Delsarte–Yudin bounds for 30 pure states on ℂP² with the Riesz repulsion 1/r^(3/2)

N = 30 pure states of a system with 3 levels act as classical particles. Unit vectors x and y have the distance r = √(1 − |⟨x,y⟩|²). The energy E sums 1/r^(3/2) over all 435 pairs, and E₀ is its minimum.

Bounds are rounded outwards (lower ones down, upper ones up). Gaps come from the printed bounds.

With t = |⟨x,y⟩|², a pair has f(t) = 1/(1 − t)^(3/4). The zonal polynomials of ℂP² are P₁ = (3t − 1)/2, P₂ = (10t² − 8t + 1)/3, P₃ = (35t³ − 45t² + 15t − 1)/4, P₄ = (126t⁴ − 224t³ + 126t² − 24t + 1)/5, … By the addition theorem, each structure factor S_k = 1 + (1/15) Σ_pairs P_k(t) is a sum of squares. For h = Σ c_k P_k,
E = 450 c₀ − 15 h(1) + Σ_pairs (f − h) + 15 Σ_(k≥1) c_k S_k,
so E₀ ≥ 450 c₀ − 15 h(1) if h ≤ f and c₁, c₂, … ≥ 0.

Where should h touch f? The uniform moments are ⟨t^j⟩ = 1/3, 1/6, 1/10, 1/15, … If S₁ to S_m vanished, a particle's 29 partners would have Σ t^j = 30⟨t^j⟩ − 1 = 9, 4, 2, 1, … up to j = m. Rule m, the Gauss or Radau quadrature for these sums, puts w partners at each root t of a polynomial. As f's derivatives are nonnegative, its Hermite interpolant there is an h ≤ f. Each has c_k ≥ 0, and proves E₀ ≥ 15 Σ w f. The last column is the rule's own 1 + Σ w P_(m+1)(t), which no real configuration can make negative. All entries are calculated from the unrounded t and w.
m | polynomial | t (w) | f(t) | lower bound | S_(m+1)
1 | 29t − 9 | 9/29 (29) | 1.321 | 574.7 | −4.0
2 | t(9t − 4) | 0 (8.75), 4/9 (20.25) | 1.000, 1.554 | 603.28 | −1.9
3 | 35t² − 22t + 2 | 0.110 (14.78), 0.518 (14.22) | 1.092, 1.730 | 610.913 | 0.72
At m = 4, the rule has a root outside (0, 1). Rule 3 has S₅ = 3.0, S₆ = −0.080, S₇ = 0.45, S₈ = 1.6, S₉ = 0.99.

For an explicit h of degree 3, round the nodes to 0.1, 0.1, 0.5, 0.5 (doubled where h is tangent). Calculated unrounded and shown to 6 decimals, f's divided differences are
order 0: 1.082226, 1.082226, 1.681793, 1.681793
order 1: 0.901855, 1.498916, 2.522689
order 2: 1.492652, 2.559433
order 3: 2.666952
h = 1.082226 + 0.901855(t − 0.1) + 1.492652(t − 0.1)² + 2.666952(t − 0.1)²(t − 0.5)
= 0.993633 + 0.89669t − 0.374214t² + 2.666952t³
= 1.496855 + 1.464993 P₁ + 0.916417 P₂ + 0.304795 P₃.
Here f − h = (t − 0.1)²(t − 0.5)² f⁽⁴⁾(ξ)/24 ≥ 0, h(1) = 4.18306 and E₀ ≥ 610.83.

Rule 3 violates S₆ ≥ 0. Linear programs go further, with h ≤ f proved in interval arithmetic.
degree | k > 3 held at S_k ≈ 0 | nearest shells t (w) with w ≥ 0.01, uncertified | lower bound | next S_k ≤ −0.002 (k ≤ 16) | seconds
6 | 6 | 0 (0.21), 0.113 (14.63), 0.519 (14.16) | 610.942 | – | 0.03

The best of 1000 numerical descents has, numerically, 8 kinds of site, with t from 0.012 to 0.596. Its verified energy gives 610.942 ≤ E₀ ≤ 611.815. Random positions average 696.00, so the correlation energy (the amount that the upper bound saves) is 84.19. Relative to the correlation energy, the gap is 44% at degree 1, 10% at 2, 1.1% at 3 and 1.0% at 6.

Of the remaining gap of 0.873, Σ (f − h) supplies 70.8% (all shares are uncertified, and from unrounded values). Here the trial's pairs are assigned to the relaxed optimum's nearest shell in t:
r | partners, relaxed | partners, trial | share of gap
0.694 | 14.2 | 13.87 | 50.9%
0.942 | 14.6 | 12.73 | 17.8%
1.000 | 0.21 | 2.4 | 2.1%
The S_k supply 29.2%. Forbidding P_k at degree 6 adds the last column to the relative gap. A 0 means zero within the solvers' tolerance.
k | c_k | relaxed S_k | trial S_k | share of gap | loss
1 | 1.47 | 0 | 0.00023 | 0.6% | 177%
2 | 0.931 | 0 | 0.00046 | 0.7% | 37%
3 | 0.308 | 0 | 0.014 | 7.2% | 8.7%
4 | 0 | 0.74 | 1.0 | 0% | 0
5 | 0 | 2.9 | 2.2 | 0% | 0
6 | 0.0246 | 0 | 0.49 | 20.7% | 0.035%

No slack term can exceed the gap, so a ground state has every r ≥ 0.39 (by interval bounds on the last f − h; the trial's least is 0.636) and S₁ ≤ 0.873/(15c₁) ≤ 0.040.